Nucleation of superconductivity at a surface in a stepped magnetic field

The linearized Ginzburg–Landau operator H = −∂²/∂x² + (−i∂/∂y − A(x))² acts in the continuum half-plane, with ∂ψ/∂x = ½ψ at x = 0. The field B = A′ is 1 for 0 < x < 0.5, 0 for 0.5 < x < 1.5 and 1 for x > 1.5, and A(0) = 0. Enclose E, the bottom of the spectrum.

Bounds are rounded outwards (lower ones down, upper ones up), and the least values of G and the parabolas' minima are rounded down. Gaps come from the printed numbers.

Here A = x, 0.5 and x − 1 in turn. For ψ = e^(iky)f(x), the potential for f is (A − k)², with lowest level E(k).

From above, take f = 21 + 8x − 4x² on 0 < x < 3.5, and 0 elsewhere.
x | ∫f² | ∫f′² | ∫Af² | ∫A²f²
0 to 0.5 | 3859/15 | 56/3 | 8057/120 | 9587/420
0.5 to 1.5 | 9128/15 | 16/3 | 4564/15 | 2282/15
1.5 to 3.5 | 7936/15 | 992/3 | 576 | 15104/21
The best k is ⟨A⟩ ≈ 0.6792, with energy 0.2543 + 0.6411 − 0.4613 + 0.1581 (the last from the boundary), so E ≤ 0.593.

At k = 0.6, for any continuous F, expanding ∫(f′ + Ff)² ≥ 0 bounds E(k) by the least of G = F′ − F² + (A − 0.6)².
x | F | G | least
0 to 0.25 | −0.5 + 0.52x | 0.63 − 0.68x + 0.7296x² | 0.505
0.25 to 0.5 | −0.51 + 0.56x | 0.6599 − 0.6288x + 0.6864x² | 0.515
0.5 to 0.75 | −0.51 + 0.56x | 0.3099 + 0.5712x − 0.3136x² | 0.517
0.75 to 1 | −0.45 + 0.48x | 0.2875 + 0.432x − 0.2304x² | 0.481
1 to 1.25 | −0.49 + 0.52x | 0.2899 + 0.5096x − 0.2704x² | 0.504
1.25 to 1.5 | −0.54 + 0.56x | 0.2784 + 0.6048x − 0.3136x² | 0.480
1.5 to 1.75 | −0.72 + 0.68x | 2.7216 − 2.2208x + 0.5376x² | 0.481
1.75 to 2 | −0.86 + 0.76x | 2.5804 − 1.8928x + 0.4224x² | 0.484
2 to 2.25 | −0.94 + 0.8x | 2.4764 − 1.696x + 0.36x² | 0.482
2.25 to 2.5 | −1.03 + 0.84x | 2.3391 − 1.4696x + 0.2944x² | 0.505
above 2.5 | −1.18 + 0.9x | 2.0676 − 1.076x + 0.19x² | 0.544
The boundary term has the right sign, as F(0) = −0.5 ≥ −0.5, so E(0.6) ≥ 0.480, against an uncertified estimate of 0.524.

Outside −2.5 ≤ k ≤ 3, |A − k| ≥ 2.5 for 0 ≤ x ≤ 1.5. Any zero of A − k then has 2.5 magnetic lengths of uniform field on each side. Cut out with Neumann ends, that oscillator starts above 0.98|B|, and the potential is higher everywhere else, so E(k) ≥ 0.98. In between, E(k) − k² is a minimum of functions linear in k, so it's concave and lies above its chords. Fine step potentials bound E(k) at each node:
k | E(k) ≥ | parabola below E back to the last node (rounded) | its minimum
−2.5 | 9.294 | – | –
0.3 | 0.603 | k² − 0.9039k + 0.7842 | 0.603 at 0.3
0.6 | 0.524 | k² − 1.1633k + 0.8620 | 0.523 at 0.58
0.7 | 0.527 | k² − 1.2700k + 0.9260 | 0.522 at 0.64
1 | 0.612 | k² − 1.4167k + 1.0287 | 0.526 at 0.71
1.9 | 0.961 | k² − 2.5122k + 2.1242 | 0.546 at 1.26
3 | 0.999 | k² − 4.8655k + 6.5954 | 0.677 at 2.43
The weakest stretch, 0.6 to 0.7, gives E ≥ 0.522.

Finite elements at k = 0.623 give E ≤ 0.523649. Adding nodes where the bound is weakest, with each E(k) bounded to five places:
nodes | weakest k | lower | gap/max abs(B) | seconds
2 | 1.00 | −3.0 | 3.5 | 0.4
4 | 0.49 | 0.35 | 0.17 | 0.7
7 | 0.63 | 0.52301 | 6.4e-4 | 1
9 | 0.62 | 0.523611 | 3.8e-5 | 1
With 9 nodes, the parabolas stay above the unrounded upper bound outside [0.6, 0.7], so any minimizing k lies there.

At k = 0.623, ⟨x⟩ ≈ 1.19, ⟨(A − k)²⟩ ≈ 0.143 and E″ ≈ 1.4, and the regions hold 0.1933, 0.4861 and 0.3206 of the state (uncertified). The band dips at least 0.476 below the bulk Landau level 1.